How low can the energy of NbCl₅ go?

126 nonrelativistic electrons move in the continuum among 6 fixed point nuclei: one of charge 41 and five of charge 17. All Coulomb terms are included. E is the infimum of the ground-state energy, in hartrees, over all positions of the nuclei at which balls around them don't overlap, of radius 1.4 bohr for Nb and 1.4 bohr for Cl. Bound it by hand.

Final and intermediate bounds are rounded outwards (lower ones down, upper ones up) unless marked ≈, with the constant K rounded down. Gaps come from the printed bounds.

1. The united atom. Drop every repulsion, and give a nucleus of charge Z the share Z/126 of the kinetic energy. The Hamiltonian becomes an average of bare atoms of charge 126, whose shells fill as 2, 8, 18, 32, 50, 16:
E ≥ −7938·(2 + 8/4 + 18/9 + 32/16 + 50/25 + 16/36) ≥ −82910.

2. The nearest nucleus. The potential is linear in each nuclear charge, so at worst each is 0 or 41. By Baxter's inequality the whole potential energy is at least −Σ 83/dᵢ, where dᵢ is electron i's distance from the nearest nucleus. The kinetic energy at density ρ is at least K∫ρ^(5/3) (Lieb–Thirring), with K = 2.23 (Frank, Hundertmark, Jex and Nam), and Kρ^(5/3) − Wρ ≥ −cW₊^(5/2) with c = 0.4(0.6/K)^(3/2). Here c ≤ 0.0559. For W = 83/d − 83/0.19, ∫W₊^(5/2) ≤ 6·(5π²/4)·83^(5/2)·√0.19 ≤ 2026000, so
E ≥ −0.0559·2026000 − 126·83/0.19 ≥ −168300.

3. Neutral balls. By Lieb and Oxford, Σ 1/rᵢⱼ averages at least the Hartree energy D less 1.68∫ρ^(4/3). Since 1.68ρ^(4/3) ≤ 0.14ρ^(5/3) + 0.84²ρ/0.14, that costs 0.84²·126/0.14 ≤ 635.1 and leaves K = 2.09, with c ≤ 0.0616. Replace D by its tangent at a set of spherical clouds, each of which screens one nucleus to W = Z(1 − r/R)²/r within a radius R that fits in its ball. By Newton's theorem the clouds' mutual energy cancels the nuclear repulsion. Each cloud's own energy is 2Z²/(3R), and ∫W^(5/2) = (2048π/693)Z^(5/2)√R.
Nb, with R = 0.51: 2·41²/(3·0.51) + 0.0616·(2048π/693)·41^(5/2)·√0.51 ≤ 6594
Cl, with R = 0.68: 2·17²/(3·0.68) + 0.0616·(2048π/693)·17^(5/2)·√0.68 ≤ 845.3
So E ≥ −6594 − 5·845.3 − 635.1 ≥ −11460.

4. Separate atoms as the trial state. For this bound, take the fillings 1s² 2p⁶ 2s² 3d¹⁰ 3s² 3p⁶ 4f¹³ and 1s² 2p⁶ 2s² 3d⁷, which needn't be the atom's own. Average over determinants and drop exchange. By Newton's theorem each pair repels by at most ⟨1/r⟩ of its later member, so each subshell sees a point charge Z* and can be hydrogenic. Within a nodeless one there is a further factor 1 − C(4n, 2n)/16ⁿ, at most 5/8 for 1s, 0.73 for 2p, 0.78 for 3d and 0.81 for 4f. Some combination of hydrogenic 2p and 3p is orthogonal to the 2p already chosen, and serves as 3p with energy at most −Z*²/18; likewise for 2s and 3s.
Nb 1s²: Z* = 41 − 5/16 = 40.6875, energy −2·40.6875²/2 ≤ −1655
Nb 2p⁶: Z* = 41 − 2 − 2.5·0.73 = 37.175, energy −6·37.175²/8 ≤ −1036
Nb 2s²: Z* = 41 − 8 − 0.5 = 32.5, energy −2·32.5²/8 ≤ −264
Nb 3d¹⁰: Z* = 41 − 10 − 4.5·0.78 = 27.49, energy −10·27.49²/18 ≤ −419
Nb 3s²: Z* = 41 − 20 − 0.5 = 20.5, energy −2·20.5²/18 ≤ −46
Nb 3p⁶: Z* = 41 − 22 − 2.5 = 16.5, energy −6·16.5²/18 ≤ −90
Nb 4f¹³: Z* = 41 − 28 − 6·0.81 = 8.14, energy −13·8.14²/32 ≤ −26
Cl 1s²: Z* = 17 − 5/16 = 16.6875, energy −2·16.6875²/2 ≤ −278.4
Cl 2p⁶: Z* = 17 − 2 − 2.5·0.73 = 13.175, energy −6·13.175²/8 ≤ −130.1
Cl 2s²: Z* = 17 − 8 − 0.5 = 8.5, energy −2·8.5²/8 ≤ −18.0
Cl 3d⁷: Z* = 17 − 10 − 3·0.78 = 4.66, energy −7·4.66²/18 ≤ −8.4
Adding the atoms, E ≤ −3536 − 5·434.9 = −11421/2 ≤ −5710.

Result: −11460 ≤ E ≤ −5710. Relative to the trial state's total binding, 5710, the gaps are 1352% (united atom), 2847% (Baxter and Lieb–Thirring) and 101% (neutral balls). Step 1 isn't extensive: for 2 copies of NbCl₅ the united atom gives −31752·(2 + 8/4 + 18/9 + 32/16 + 50/25 + 72/36 + 70/49) ≈ −426400, below step 2's −336600.